8 bosons with Coulomb and linear forces in 3D

In the 3D continuum (ħ = 1), 8 bosons have H = Σ pᵢ²/2 + Σ (−1/rᵢⱼ + rᵢⱼ/10), with 28 pairs. Bound the lowest energy E at zero total momentum.

Final and intermediate bounds are rounded outwards (lower ones down, upper ones up), with their coefficients rounded in the safe direction. Gaps come from the printed numbers.

1. Hall and Post's identity. At zero total momentum Σ pᵢ² = Σ (pᵢ − pⱼ)²/8, so H is 1/4 of a sum over pairs of h = −∇² − 4/r + 0.4r.

2. A Coulomb envelope. Positive powers of r are convex in 1/r, so they lie above their tangents, and −∇² − g/r ≥ −g²/(2ℓ + 2)² at angular momentum ℓ.
Touching at r = 0.5, h ≥ −∇² + 0.4 − 4.1/r ≥ 0.4 − 4.1²/4 ≥ −3.803.
So E ≥ 7(−3.803) ≥ −26.63.

3. Local energies. If φu > 0 and Q = r(h − ε)(φu)/φ ≥ 0, then h ≥ ε at that angular momentum, by Barta's inequality. The polynomial u is the series solution of Q = 0, cut off and rounded down.
ε = −3.75, φ = exp(−2.3r): Q = −ru″ − (2 − 4.6r)u′ + (0.6 − 1.54r + 0.4r²)u.
Then u = 1 + 0.3r gives Q ≥ 0.02r − 0.062r² + 0.12r³ ≥ 0, as 0.062² ≤ 4·0.02·0.12.
ε = −3.724, φ = exp(−2.5r): Q = −ru″ − (2 − 5r)u′ + (1 − 2.526r + 0.4r²)u.
Then u = 1 + 0.5r + 0.079r² gives Q ≥ 0.006r² + 0.000446r³ + 0.0316r⁴ ≥ 0.
The first polynomial gives E ≥ 7(−3.75) = −26.25, and the last E ≥ 7(−3.724) ≥ −26.07.

4. A trial state. With all 8 in exp(−r²/2), the relative motion has the oscillator energy 21/2, half of it kinetic, and Σ⟨1/rᵢⱼ⟩ = 28·√(2/π) ≥ 22.340 and Σ⟨rᵢⱼ⟩ = 28·2√(2/π) ≤ 44.682.

5. The upper bound. Stretching that state by t gives ⟨H⟩ ≤ 21/(4t²) − 22.34/t + 4.4682t. At t = 0.45, E ≤ −21.70.

Result: −26.07 ≤ E ≤ −21.70. Relative to the trial state's kinetic energy, (21/4)/0.45² ≈ 25.9, the gaps are 19.0% (Coulomb envelope), 17.6% (first polynomial) and 16.9% (last polynomial). The pair's numerical solution, which guided each ε, would give −25.95 (uncertified).

Second case. 8 bosons have H = Σ pᵢ²/2 + Σ (−1/rᵢⱼ + rᵢⱼ/4), with 28 pairs.

1. Hall and Post's identity. At zero total momentum Σ pᵢ² = Σ (pᵢ − pⱼ)²/8, so H is 1/4 of a sum over pairs of h = −∇² − 4/r + r.

2. A Coulomb envelope.
Touching at r = 0.5, h ≥ −∇² + 1 − 4.25/r ≥ 1 − 4.25²/4 ≥ −3.516.
So E ≥ 7(−3.516) ≥ −24.62.

3. Local energies.
ε = −3.36, φ = exp(−2.5r): Q = −ru″ − (2 − 5r)u′ + (1 − 2.89r + r²)u.
Then u = 1 + 0.5r gives Q ≥ 0.11r − 0.445r² + 0.5r³ ≥ 0, as 0.445² ≤ 4·0.11·0.5.
ε = −3.308, φ = exp(−2.9r): Q = −ru″ − (2 − 5.8r)u′ + (1.8 − 5.102r + r²)u.
Then u = 1 + 0.9r + 0.2896r² gives Q ≥ 0.0004r + 0.28884r² − 0.57754r³ + 0.2896r⁴ ≥ 0, as 0.57754² ≤ 4·0.28884·0.2896.
The first polynomial gives E ≥ 7(−3.36) = −23.52, and the last E ≥ 7(−3.308) ≥ −23.16.

4. A trial state. As in the last case.

5. The upper bound. Stretching that state by t gives ⟨H⟩ ≤ 21/(4t²) − 22.34/t + 11.171t. At t = 0.43, E ≤ −18.75.

Result: −23.16 ≤ E ≤ −18.75. Relative to the trial state's kinetic energy, (21/4)/0.43² ≈ 28.4, the gaps are 20.7% (Coulomb envelope), 16.8% (first polynomial) and 15.5% (last polynomial). The pair's numerical solution would give −23.01 (uncertified).

Third case. 8 bosons have H = Σ pᵢ²/2 + Σ (−1/rᵢⱼ + rᵢⱼ), with 28 pairs.

1. Hall and Post's identity. At zero total momentum Σ pᵢ² = Σ (pᵢ − pⱼ)²/8, so H is 1/4 of a sum over pairs of h = −∇² − 4/r + 4r.

2. A Coulomb envelope.
Touching at r = 0.4, h ≥ −∇² + 3.2 − 4.64/r ≥ 3.2 − 4.64²/4 ≥ −2.183.
So E ≥ 7(−2.183) ≥ −15.29.

3. Local energies.
ε = −1.71, φ = exp(−3r): Q = −ru″ − (2 − 6r)u′ + (2 − 7.29r + 4r²)u.
Then u = 1 + r gives Q ≥ 0.71r − 3.29r² + 4r³ ≥ 0, as 3.29² ≤ 4·0.71·4.
ε = −1.51, φ = exp(−3.6r): Q = −ru″ − (2 − 7.2r)u′ + (3.2 − 11.45r + 4r²)u.
Then u = 1 + 1.6r + 0.865r² gives Q ≥ 0.904r² − 3.505r³ + 3.46r⁴ ≥ 0, as 3.505² ≤ 4·0.904·3.46.
ε = −1.46, φ = exp(−4.1r): Q = −ru″ − (2 − 8.2r)u′ + (4.2 − 15.35r + 4r²)u.
Then u = 1 + 2.1r + 1.78r² + 0.702r³ gives Q ≥ 0.01r + 0.009r² + 1.294r³ − 3.656r⁴ + 2.808r⁵ ≥ 0, as 3.656² ≤ 4·1.294·2.808.
ε = −1.428, φ = exp(−4.5r): Q = −ru″ − (2 − 9r)u′ + (5 − 18.822r + 4r²)u.
Then u = 1 + 2.5r + 2.696r² + 1.579r³ + 0.4891r⁴ gives Q ≥ 0.002r + 0.005r² + 0.001888r³ + 1.1171r⁴ − 2.8899r⁵ + 1.9564r⁶ ≥ 0, as 2.8899² ≤ 4·1.1171·1.9564.
The first polynomial gives E ≥ 7(−1.71) = −11.97, and the last E ≥ 7(−1.428) ≥ −10.00.

4. A trial state. As in the last case.

5. The upper bound. Stretching that state by t gives ⟨H⟩ ≤ 21/(4t²) − 22.34/t + 44.682t. At t = 0.37, E ≤ −5.49.

Result: −10.00 ≤ E ≤ −5.49. Relative to the trial state's kinetic energy, (21/4)/0.37² ≈ 38.3, the gaps are 25.6% (Coulomb envelope), 16.9% (first polynomial) and 11.8% (last polynomial). The pair's numerical solution would give −9.88 (uncertified).